Shooting with a truncated series for a Coulomb-plus-linear potential in three dimensions

(a) A particle in three dimensions has H = −∇² + V with V = 4r − 6/r (ħ²/2m = 1). E₀ is its lowest energy. Enclose E₀ with a few terms of a Taylor series.
(b) E₀ is its lowest energy with angular momentum ℓ = 1. The rest is as in (a).
(c) E₀ is its lowest energy with angular momentum ℓ = 3. The rest is as in (a).

(a) The ground state has no node, so work among radial states. Here ∇²ψ = ψ″ + 2ψ′/r, with weight r².

Solve (H − E)Pφ = 0 by a series P = Σcₙrⁿ with c₀ = 1, and cut it off, leaving (H − E)Pφ = Rφ. If P > 0 and R ≥ 0, Barta's inequality gives E₀ ≥ E. If R ≤ 0 up to a first zero of P, then Pφ cut off there is a trial state, and E₀ ≤ E.

With E = −29/4 and φ = e^(−5r/2), n(n + 1)cₙ = (5n − 6)cₙ₋₁ + cₙ₋₂ + 4cₙ₋₃. So c₁ = (−1)/2 = −1/2, c₂ = (−2 + 1)/6 = −1/6 and c₃ = (−3/2 − 1/2 + 4)/12 = 1/6. Stopping there,
  P = r³/6 − r²/6 − r/2 + 1 = (r − 3/2)²(r/6 + 1/3) + r/8 + 1/4 > 0
  R = 2r⁴/3 − r³/2 + r²/6 = (2/3)r²(r − 1/2)² + r³/6 ≥ 0
so E₀ ≥ −29/4 = −7.25.

With E = −36/5 and φ = e^(−3r), n(n + 1)cₙ = (6n − 6)cₙ₋₁ − (9/5)cₙ₋₂ + 4cₙ₋₃. So c₁ = 0/2 = 0, c₂ = (−9/5)/6 = −3/10, c₃ = (−18/5 + 4)/12 = 1/30 and c₄ = (3/5 + 27/50)/20 = 57/1000. Stopping there,
  P = 57r⁴/1000 + r³/30 − 3r²/10 + 1 = (r − 2)²(57r²/1000 + r/4 + 1/4) + 17r³/1500 + 111r²/500 > 0
  R = 57r⁵/250 + 461r⁴/15000 + 27r³/250 ≥ 0
so E₀ ≥ −36/5 = −7.2.

With E = −7 and φ = e^(−7r/2), n(n + 1)cₙ = (7n − 6)cₙ₋₁ − (21/4)cₙ₋₂ + 4cₙ₋₃. So c₁ = 1/2, c₂ = (4 − 21/4)/6 = −5/24 and c₃ = (−25/8 − 21/8 + 4)/12 = −7/48. Stopping there,
  P(3) = 1 + 3/2 − 15/8 − 63/16 < 0
  −R = 7r⁴/12 + 13r³/192 + 11r²/96 ≥ 0 up to r = 3
so E₀ ≤ −7.

So −7.200 ≤ E₀ ≤ −7.000, a gap of 1.9% of the kinetic energy (10.7). Numerically (uncertified) E₀ ≈ −7.1150. On the same scale the lower bounds −7.250 and −7.200 miss it by 1.3% and 0.79%, and the upper by 1.1%.

(b) Writing ψ = rYf(r), with Y a spherical harmonic, makes f a radial function in 5 dimensions, with ∇²f = f″ + 4f′/r and weight r⁴.

With E = 1 and φ = e^(−3r), n(n + 3)cₙ = 6ncₙ₋₁ − 10cₙ₋₂ + 4cₙ₋₃. So c₁ = 6/4 = 3/2 and c₂ = (18 − 10)/10 = 4/5. Stopping there,
  P = 4r²/5 + 3r/2 + 1 > 0
  R = 16r³/5 − 2r² + 17r/5 = (16/5)r(r − 5/16)² + 247r/80 ≥ 0
so E₀ ≥ 1.

With E = 12/5 and φ = e^(−2r), n(n + 3)cₙ = (4n − 2)cₙ₋₁ − (32/5)cₙ₋₂ + 4cₙ₋₃. So c₁ = 2/4 = 1/2, c₂ = (3 − 32/5)/10 = −17/50, c₃ = (−17/5 − 16/5 + 4)/18 = −13/90 and c₄ = (−91/45 + 272/125 + 2)/28 = 2423/31500. Stopping there,
  P = 2423r⁴/31500 − 13r³/90 − 17r²/50 + r/2 + 1 = (r − 5/2)²(2423r²/31500 + 26r/125 + 4/25) + 1013r³/31500 + 1493r²/25200 > 0
  R = 2423r⁵/7875 − 42134r⁴/39375 + 14947r³/15750 = (2423/7875)r³(r − 7/4)² + 179r⁴/26250 + 283r³/42000 ≥ 0
so E₀ ≥ 12/5 = 2.4.

With E = 3 and φ = e^(−5r/2), n(n + 3)cₙ = (5n − 1)cₙ₋₁ − (37/4)cₙ₋₂ + 4cₙ₋₃. So c₁ = 4/4 = 1, c₂ = (9 − 37/4)/10 = −1/40 and c₃ = (−7/20 − 37/4 + 4)/18 = −14/45. Stopping there,
  P(3) = 1 + 3 − 9/40 − 42/5 < 0
  −R = 56r⁴/45 − 25r³/9 + 2419r²/1440 = (56/45)r²(r − 125/112)² + 109r²/840 ≥ 0 up to r = 3
so E₀ ≤ 3.

With E = 11/4 and φ = e^(−3r), n(n + 3)cₙ = 6ncₙ₋₁ − (47/4)cₙ₋₂ + 4cₙ₋₃. So c₁ = 6/4 = 3/2, c₂ = (18 − 47/4)/10 = 5/8, c₃ = (45/4 − 141/8 + 4)/18 = −19/144 and c₄ = (−19/6 − 235/32 + 6)/28 = −433/2688. Stopping there,
  P(3) = 1 + 9/2 + 45/8 − 57/16 − 11691/896 < 0
  −R = 433r⁵/672 − 44029r⁴/32256 + 1577r³/2016 = (433/672)r³(r − 11/10)² + 8479r⁴/161280 + 521r³/201600 ≥ 0 up to r = 3
so E₀ ≤ 11/4 = 2.75.

So 2.40 ≤ E₀ ≤ 2.75, a gap of 6.3% of the kinetic energy (5.55). Numerically (uncertified) E₀ ≈ 2.617. On the same scale the lower bounds 1.00 and 2.40 miss it by 29% and 3.9%, and the upper bounds 3.00 and 2.75 by 6.9% and 2.4%.

(c) Writing ψ = r³Yf(r), with Y a spherical harmonic, makes f a radial function in 9 dimensions, with ∇²f = f″ + 8f′/r and weight r⁸.

With E = 9 and φ = e^(−3r), n(n + 7)cₙ = (6n + 12)cₙ₋₁ − 18cₙ₋₂ + 4cₙ₋₃. So c₁ = 18/8 = 9/4 and c₂ = (54 − 18)/18 = 2. Stopping there,
  P = 2r² + 9r/4 + 1 > 0
  R = 8r³ − 27r² + 47r/2 = 8r(r − 27/16)² + 23r/32 ≥ 0
so E₀ ≥ 9.

With E = 10 and φ = e^(−3r), n(n + 7)cₙ = (6n + 12)cₙ₋₁ − 19cₙ₋₂ + 4cₙ₋₃. So c₁ = 18/8 = 9/4, c₂ = (54 − 19)/18 = 35/18, c₃ = (175/3 − 171/4 + 4)/30 = 47/72, c₄ = (47/2 − 665/18 + 9)/44 = −10/99 and c₅ = (−140/33 − 893/72 + 70/9)/60 = −2341/15840. Stopping there,
  P(4) = 1 + 9 + 280/9 + 376/9 − 2560/99 − 74912/495 < 0
  −R = 2341r⁶/3960 − 4231r⁵/1760 + 141r⁴/55 = (2341/3960)r⁴(r − 2)² + r⁴(197/990 − 623r/15840) ≥ 0 up to r = 4
so E₀ ≤ 10.

So 9.00 ≤ E₀ ≤ 10.00, a gap of 18% of the kinetic energy (5.48). Numerically (uncertified) E₀ ≈ 9.482. On the same scale the lower bound misses it by 8.8%, and the upper by 9.5%.